Eight bosons on Haldane's sphere at 2l = 5 with softened Coulomb repulsion

N = 8 bosons share the 6 orbitals of one Landau level on a sphere, a finite shell with l = 5/2. That is one flux quantum below the value 2l = N − 2 of the Moore–Read ν = 1 state. With n_m the number of pairs of angular momentum 2l − m (m even), and Haldane's pseudopotentials V_m as coefficients,
H = 0.2986 n₀ + 0.2592 n₂ + 0.2421 n₄.
These are the rounded values for 1/√(r² + 9) (in units of e²/εℓ) in the n = 0 Landau level, with r the chord in magnetic lengths ℓ and radius √(5/2). There is no neutralizing background. Bound the ground-state energy E.

Bounds are rounded outwards (lower ones down, upper ones up), and the certificate's constant down. Gaps come from the printed numbers.

The 3 numbers n_m ≥ 0 sum to 28. Spread evenly over the pair states they give 7.7671, the mean energy of all 1,287 states. The occupations 400004 of the L_z orbitals give E ≤ 7.5400. An unrestricted condensate (50 ms) gives E ≤ 7.6120. The best vector in 73 occupation states (10 ms) gives E ≤ 7.4617. Gaps to the best upper bound are given as shares of the 0.3054 gained below that mean.

Minimizing ⟨H⟩ over mean n_m, under conditions that every state obeys, bounds E from below. The rank-k density multipole has the square G_k = 8 + 2 Σ R_k(m) n_m ≥ 0, where the 6j symbol in R_k(m) = 6(−1)^m{5/2 5/2 5−m; 5/2 5/2 k} makes it a polynomial in x = (5 − m)(6 − m)/17.5 − 1: R₁ = x, R₂ = (105 x² + 6 x − 35)/64.
With G₁ alone, the minimum 7.4414 has n₀ = 14/3 and n₂ = 70/3, where R₁ ≈ 0.714, −0.314 and G₁ = 0. Dually, with rounded multipliers, every V_m ≥ 0.2712 + 0.0383 R₁, and Σ R_k n_m ≥ −4, so E ≥ 28·0.2712 − 4·0.0383 ≥ 7.4404.
With G₁ and G₂ alone, the minimum 7.4542 has n₀ = 166/27, n₂ = 518/27 and n₄ = 8/3, where R₂ ≈ 0.357, −0.414, 0.657 and G₁ = G₂ = 0. Dually, again with rounded multipliers, every V_m ≥ 0.2717 + 0.0359 R₁ + 0.0032 R₂, so E ≥ 28·0.2717 − 4·0.0391 ≥ 7.4512.
Each row gives the bound, and the multipole that its minimum violates most, both from unrounded n_m.
conditions | E ≥ | gap | worst multipole | time
G_k, k ≤ 1 | 7.4414 | 6.6% | G₂ = −8.0 | <1 ms
G_k, k ≤ 2 | 7.4542 | 2.5% | all ≥ 0 | <1 ms
Onsager's choice, subtracting the potential's own multipole expansion, gives 7.4512 (gap 3.4%).

A rounded certificate for the full linear program subtracts
0.01796 G₁ + 0.0016 G₂
from H, leaving the constant −0.156480 and pair energies ≥ 0.271800. So E ≥ 28·0.271800 − 0.156480 ≥ 7.4539. The best trial state's excess of 0.0078 over that sits, by unrounded values, in G₂ (96%) and n₂ (3%), with the other 1% in smaller terms. The unrounded certificate, which isn't printed, proves the stronger 7.4542.

In all, 7.4542 ≤ E ≤ 7.4617, with the lower bound from the unrounded certificate.

The mean n_m at each optimum, and the structure factor from all the unrounded n_m (uncertified):
m | x | spread evenly | linear program | best trial
0 | 0.71 | 14.67 | 6.15 | 7.01
2 | −0.31 | 9.33 | 19.19 | 16.77
4 | −0.89 | 4.00 | 2.67 | 4.22
G_k/8 for k = 1, …, 5, linear program: 0, 0, 2.78, 3.11, 2.05.
Best trial: 0.00, 0.58, 2.45, 2.79, 2.26.

Adding ⟨H⟩ ≤ 7.4617 and extremizing each quantity proves that every ground state has 6.14 ≤ ⟨n₀⟩ ≤ 7.02, 16.76 ≤ ⟨n₂⟩ ≤ 19.19, 22.29 ≤ ⟨G₄⟩ ≤ 24.89 and G₁ ≤ 0.416. As L(L + 1) = 8.75 G₁, its angular momentum is L ≤ 1, out of a possible 20.